The Neumann gap of a polyomino of 17 squares

· · · A B ·
· C D E F G
· H I J K L
M N O P Q ·

With ∂ψ/∂n = 0 on the boundary of these 17 unit squares, the continuum −∇² has λ₁ = 0. Bound λ₂. Refine the bounds with high-order elements.

Bounds are rounded outwards (lower ones down, upper ones up). Widths come from the printed bounds.

Let m be the mean of ψ on a square. Over adjacent pairs, Σ(m − m′)² ≤ ∫|∇ψ|², and the variance within the squares is at most ∫|∇ψ|²/π². Adding the variances between and within them gives 1/λ₂ ≤ 1/a + 1/π², where a is the gap of the squares' graph Laplacian.

Dropping BF, CH, DI, FK, GL, NO, OP and PQ leaves a tree. Join every pair of squares by its path. By Cauchy–Schwarz, 17/a is at most the largest total length of the paths through one link.

link | smaller side | sizes | each side's summed distances to it | total length
EJ | ABCDEFG | 7, 10 | 9, 18 | 7×10 + 10×9 + 7×18 = 286
IJ | HIMNO | 5, 12 | 7, 22 | 5×12 + 12×7 + 5×22 = 254
HI | HMN | 3, 14 | 3, 35 | 3×14 + 14×3 + 3×35 = 189
JK | KLQ | 3, 14 | 2, 29 | 3×14 + 14×2 + 3×29 = 157
HN | MN | 2, 15 | 1, 49 | 2×15 + 15×1 + 2×49 = 143
AE | AB | 2, 15 | 1, 34 | 2×15 + 15×1 + 2×34 = 113
DE | CD | 2, 15 | 1, 34 | 2×15 + 15×1 + 2×34 = 113
EF | FG | 2, 15 | 1, 34 | 2×15 + 15×1 + 2×34 = 113
MN | M | 1, 16 | 0, 64 | 16 + 64 = 80
AB | B | 1, 16 | 0, 49 | 16 + 49 = 65
CD | C | 1, 16 | 0, 49 | 16 + 49 = 65
FG | G | 1, 16 | 0, 49 | 16 + 49 = 65
KL | L | 1, 16 | 0, 44 | 16 + 44 = 60
KQ | Q | 1, 16 | 0, 44 | 16 + 44 = 60
IO | O | 1, 16 | 0, 40 | 16 + 40 = 56
JP | P | 1, 16 | 0, 33 | 16 + 33 = 49

So a ≥ 17/286 and λ₂ ≥ 0.0590. The full Laplacian has the diagonal (2, 2, 2, 3, 4, 4, 2, 3, 4, 4, 4, 2, 1, 3, 3, 3, 2). With 0.306 taken off it, the pivots are 1.69, 1.10, 1.69, 2.10, 2.31, 1.77, 1.13, 1.87, 2.01, 1.66, 0.637, −6.57, 0.694, 0.687, 0.515, 1.74, 0.076. Only L's is negative, so a > 0.306 and λ₂ ≥ 0.296. From above, try a bilinear ψ with these corner values:

  ·   ·   · −10 −11 −13   ·
  ·  11   7  −4 −10 −13 −15
  ·  12   9   1  −7 −13 −15
 24  19  12   4  −4 −10 −14
 24  21  13   5  −3  −6   ·

Summed from A to Q, ∫|∇ψ|² = (172 + 40 + 88 + 624 + 394 + 144 + 24 + 316 + 438 + 438 + 270 + 82 + 106 + 352 + 390 + 390 + 168)/6 = 2218/3, ∫ψ² = (2836 + 4990 + 3466 + 690 + 1096 + 4230 + 7068 + 6238 + 1740 + 300 + 2736 + 6124 + 17476 + 9682 + 2796 + 204 + 1272)/36 = 18236/9 and ∫ψ = 3/4. Without its mean, ψ gives λ₂ ≤ 0.365. On triangles of diameter h, Crouzeix–Raviart elements with Liu's correction, and conforming linear ones, give these lower and upper bounds:

h | edges | lower | upper | width/upper | time
1 | 112 | 0.320 | 0.363 | 12% | 9 ms
1/2 | 428 | 0.332 | 0.348 | 4.6% | 20 ms
1/4 | 1672 | 0.3371 | 0.3427 | 1.6% | 30 ms
1/8 | 6608 | 0.3387 | 0.3409 | 0.65% | 0.2 s (also bounding λ₃ to λ₆)

The finest mesh also proves λ₃ ≥ ρ = 0.81. For a normalized trial state u of energy Λ < ρ and a field σ with div σ = −Λu and σ·n = 0 on the walls, let η² = ∫|σ − ∇u|². Lehmann–Goerisch gives 1/λ₂ ≤ 1/Λ + ρη²/(Λ²(ρ − Λ)).

degree | triangles | η² | lower | upper Λ | width/upper | time
2 | 68 | 0.0036 | 0.3362 | 0.3424 | 1.8% | 10 ms
3 | 164, graded | 5.05×10⁻⁵ | 0.339749 | 0.3398369 | 0.026% | 20 ms
4 | 260, graded | 1.4×10⁻⁶ | 0.3397990 | 0.3398015 | 0.00074% | 40 ms